Is the CCSD density matrix that of any state? The H₆²⁺ ring at 0.8 Å, (4e, 6o)

The 6 protons lie in order on a regular polygon with the side 0.8 Å. H is the Coulomb Hamiltonian of 4 electrons in all 6 orbitals of STO-6G, taken as natural orbitals of the lowest ¹Ag. This finite model is defined by its integrals in double precision, and its lower bounds say nothing about the continuum.

Orbitals (D2h labels; main atomic weights):
1 (ag): σ; H2/H3/H5/H6 1s 67%, H1/H4 1s 33%
2 (b₁u): σ; H1/H4 1s 60%, H2/H3/H5/H6 1s 40%
3 (b₂u): σ
4 (b₃g): σ*
5 (ag): σ*; H1/H4 1s 67%, H2/H3/H5/H6 1s 33%
6 (b₁u): σ*; H2/H3/H5/H6 1s 60%, H1/H4 1s 40%

The determinant Φ with occupations |220000⟩ lies at −1.6187 hartree. E is H's lowest singlet eigenvalue, in millihartree (mEh) from there, and −E will be called the correlation energy. Which positivity conditions do the CCSD moments break, and does that take the CCSD energy below E?

Energy bounds are rounded outwards (lower ones down, upper ones up), and the Hartree–Fock, MP2, CCSD and CCSD(T) energies towards E. The bounds' gaps, and the percentages that follow, come from the printed numbers.

⟨H⟩ is linear in the one- and two-electron density matrices (the moments), so its minimum under conditions that every state obeys is a lower bound, here certified in interval arithmetic. The minimizing moments are called the optimum. With annihilators a, occupations n = a†a and their total N, ⟨B†B⟩ ≥ 0 for any linear combination B of monomials aa (D), a†a† (Q) or a†a (G). For aaa (T1) or a†aa (T2), the three-electron terms cancel in ⟨B†B + BB†⟩ ≥ 0. The moments are spin-invariant, and obey the sum rules ⟨X(N − 4)⟩ = ⟨XS_z⟩ = 0 for X = 1 or a†a.

Full CI (33 ¹Ag functions) gives a state Ψ with the leading weights |220000⟩ 0.486, |202000⟩ 0.481, |111100⟩ 0.029, |020200⟩ 0.0011, |002200⟩ 0.00092, |110011⟩ 0.00055. Another singlet has practically the same energy, so an optimum may resemble a mixture of states more than Ψ. Ψ proves E ≤ −101.03 and is numerically exact, so a lower bound's gap to that is its own slack. MP2, CCSD (iterated from the CISD amplitudes) and CCSD(T) are floating-point values for the same H, on the restricted Hartree–Fock solution that Φ relaxes to. Its HOMO–LUMO gap is 0.34 hartree. In mEh from Φ, it lies at −6.82, MP2 at −55.83, CCSD at −101.34 and CCSD(T) at −103.37.

The CCSD moments are symmetrized matrix elements between its left (Λ) and right states. They obey the sum rules and give its energy, but since the two states differ, squares need not be positive. Like the optima, they are uncertified. In this selection, n with no arrow counts both spins, and S is an orbital's spin.
rounded mean of | Ψ | CCSD | DQG+T1+T2 | DQG
n₁ | 1.964 | 1.962 | 1.960 | 1.953
n₂ | 1.004 | 0.931 | 0.992 | 0.987
n₃ | 0.994 | 1.068 | 0.997 | 0.993
n₄ | 0.034 | 0.037 | 0.020 | 0.028
n₅ | 0.003 | 0.002 | 0.020 | 0.028
n₆ | 0.001 | 0.001 | 0.012 | 0.011
a†₃↑a†₃↓a₂↓a₂↑ | −0.485 | −0.486 | −0.241 | −0.229
a†₄↑a†₄↓a₁↓a₁↑ | −0.044 | −0.054 | −0.038 | −0.055
a†₅↑a†₅↓a₁↓a₁↑ | −0.027 | −0.026 | −0.038 | −0.055
S₁·S₃ | −0.016 | −0.018 | −0.014 | −0.009
S₂·S₄ | −0.016 | −0.018 | −0.008 | −0.013

An eigenvalue is the least value of a condition's mean square over B with coefficients of norm 1. For the CCSD moments:
condition | eigenvalue | its operator B
D | −0.0045 | 0.70 a₂↓a₂↑ + 0.65 a₃↓a₃↑ − 0.25 a₄↓a₄↑ − 0.13 a₅↓a₅↑ + …
Q | −0.0042 | 0.66 a†₃↑a†₃↓ + 0.61 a†₂↑a†₂↓ − 0.44 a†₁↑a†₁↓ + …
G | −0.0037 | 0.51 a†₃↑a₂↑ + 0.51 a†₃↓a₂↓ + 0.48 a†₂↑a₃↑ + 0.48 a†₂↓a₃↓ + …
T1 | −0.0046 | 0.67 a₄↑a₃↓a₃↑ + 0.63 a₄↑a₂↓a₂↑ − 0.36 a₄↑a₁↓a₁↑ + …
T2 | −0.0076 | 0.63 a†₂↓a₃↓a₃↑ − 0.44 n₃↓a₂↑ − 0.43 n₃↑a₂↑ + 0.38 n₂↓a₂↑ + 0.16 n₁↓a₂↑ + …

CCSD violates D, for example on orbitals 2, 3 [σ]. Take B₁ = a₃↓a₃↑ and B₂ = a₂↓a₂↑.
rounded mean of | Ψ | CCSD
B₁†B₁ = n₃↑n₃↓ | 0.4821 | 0.5178
B₂†B₂ = n₂↑n₂↓ | 0.4871 | 0.4491
B₁†B₂ = a†₃↑a†₃↓a₂↓a₂↑ | −0.4846 | −0.4864
For B = B₁ + B₂, the last column gives ⟨B†B⟩ = 0.5178 + 0.4491 − 2×0.4864 = −0.0059, against 0.0000 in Ψ.

CCSD violates Q, for example on orbitals 2, 3 [σ]. Take B₁ = a†₂↑a†₂↓ and B₂ = a†₃↑a†₃↓.
rounded mean of | Ψ | CCSD
B₁†B₁ = (1−n₂↑)(1−n₂↓) = 1 − n₂↑ − n₂↓ + n₂↑n₂↓ | 0.4827 | 0.5182
B₂†B₂ = (1−n₃↑)(1−n₃↓) = 1 − n₃↑ − n₃↓ + n₃↑n₃↓ | 0.4880 | 0.4500
B₁†B₂ = a₂↓a₂↑a†₃↑a†₃↓ = a†₃↑a†₃↓a₂↓a₂↑ | −0.4846 | −0.4864
In the last column the cross term's size exceeds the Cauchy–Schwarz limit √(0.5182×0.4500) = 0.4829. For B = B₁ + B₂, ⟨B†B⟩ = 0.5182 + 0.4500 − 2×0.4864 = −0.0046, against 0.0015 in Ψ.

CCSD violates G, for example on orbitals 1, 2, 3 [σ] and 4 [σ*]. Take B₁ = a†₄↑a₁↓, B₂ = a†₂↑a₃↓ and B₃ = a†₁↑a₄↓.
rounded mean of | Ψ | CCSD
B₁†B₁ = n₁↓(1−n₄↑) = n₁↓ − n₁↓n₄↑ | 0.9766 | 0.9754
B₂†B₂ = (1−n₂↑)n₃↓ = n₃↓ − n₂↑n₃↓ | 0.4920 | 0.5288
B₃†B₃ = (1−n₁↑)n₄↓ = n₄↓ − n₁↑n₄↓ | 0.0119 | 0.0129
B₁†B₂ = a†₁↓a₄↑a†₂↑a₃↓ = −a†₁↓a†₂↑a₄↑a₃↓ | 0.0721 | 0.0723
B₁†B₃ = a†₁↓a₄↑a†₁↑a₄↓ = −a†₁↑a†₁↓a₄↓a₄↑ | 0.0436 | 0.0539
B₂†B₃ = a†₃↓a₂↑a†₁↑a₄↓ = −a†₁↑a†₃↓a₄↓a₂↑ | 0.0719 | 0.0795
For B = B₁ + 3B₂ − 19B₃, the last column gives ⟨B†B⟩ = 0.9754 + 9×0.5288 + 361×0.0129 + 6×0.0723 − 38×0.0539 − 114×0.0795 = −0.2859, against 0.2797 in Ψ.

CCSD violates T1, for example on orbitals 1, 2, 3 [σ]. Take B₁ = a₃↓a₃↑a₁↑ and B₂ = a₂↓a₂↑a₁↑ (braces are anticommutators).
rounded mean of | Ψ | CCSD
{B₁†, B₁} = n₁↑n₃↑n₃↓ + (1−n₁↑)(1−n₃↑)(1−n₃↓) = 1 − n₁↑ − n₃↑ − n₃↓ + n₁↑n₃↑ + n₁↑n₃↓ + n₃↑n₃↓ | 0.4824 | 0.5213
{B₂†, B₂} = n₁↑n₂↑n₂↓ + (1−n₁↑)(1−n₂↑)(1−n₂↓) | 0.4872 | 0.4464
{B₁†, B₂} = [n₁↑ + (1−n₁↑)]a†₃↑a†₃↓a₂↓a₂↑ = a†₃↑a†₃↓a₂↓a₂↑ | −0.4846 | −0.4864
In the last column the cross term's size exceeds the Cauchy–Schwarz limit √(0.5213×0.4464) = 0.4824. For B = B₁ + B₂, ⟨B†B + BB†⟩ = 0.5213 + 0.4464 − 2×0.4864 = −0.0051, against 0.0004 in Ψ.

CCSD violates T2, for example on orbitals 2, 3 [σ] and 4 [σ*]. Take B₁ = a†₄↓a₃↓a₃↑ and B₂ = a†₄↓a₂↓a₂↑.
rounded mean of | Ψ | CCSD
{B₁†, B₁} = n₃↑n₃↓(1−n₄↓) + (1−n₃↑)(1−n₃↓)n₄↓ = n₄↓ + n₃↑n₃↓ − n₃↑n₄↓ − n₃↓n₄↓ | 0.4824 | 0.5202
{B₂†, B₂} = n₂↑n₂↓(1−n₄↓) + (1−n₂↑)(1−n₂↓)n₄↓ | 0.4873 | 0.4471
{B₁†, B₂} = [(1−n₄↓) + n₄↓]a†₃↑a†₃↓a₂↓a₂↑ = a†₃↑a†₃↓a₂↓a₂↑ | −0.4846 | −0.4864
In the last column the cross term's size exceeds the Cauchy–Schwarz limit √(0.5202×0.4471) = 0.4823. For B = B₁ + B₂, ⟨B†B + BB†⟩ = 0.5202 + 0.4471 − 2×0.4864 = −0.0055, against 0.0005 in Ψ.

The lower bounds L are:
conditions | L | gap over −E | seconds
DQ | −245.43 | 143% | 0.06
DQG | −120.36 | 19% | 0.09
DQG+T1 | −113.09 | 12% | 0.2
DQG+T1+T2 | −103.13 | 2.1% | 0.8
Each comes with an identity ⟨H⟩ − L = a sum of squares, which holds for any moments that obey the sum rules. Split by condition, the certificates found give, in mEh:
certificate | moments | D | Q | G | T1 | T2 | rounding | ⟨H⟩ − L
DQ | Ψ | 133.12 | 11.28 | – | – | – | 0.00 | 144.40
DQ | CCSD | 132.80 | 11.29 | – | – | – | 0.00 | 144.09
DQG | Ψ | 5.28 | 3.02 | 11.03 | – | – | 0.00 | 19.33
DQG | CCSD | 5.24 | 3.00 | 10.77 | – | – | 0.01 | 19.02
DQG+T1 | Ψ | 3.32 | 0.00 | 4.54 | 4.20 | – | 0.00 | 12.06
DQG+T1 | CCSD | 3.43 | 0.00 | 4.46 | 3.85 | – | 0.01 | 11.75
DQG+T1+T2 | Ψ | 0.25 | 0.00 | 0.05 | 0.18 | 1.62 | 0.00 | 2.10
DQG+T1+T2 | CCSD | 0.09 | 0.00 | −0.02 | 0.12 | 1.59 | 0.01 | 1.79

CCSD lies within the last pair of printed bounds, which do not say on which side of E it is. Only DQG+T1+T2 shows that CCSD(T) is below E, and puts it at least 0.24 mEh below (about 0.24% of −E). MP2 is at least 45.20 mEh above E (about 45% of −E).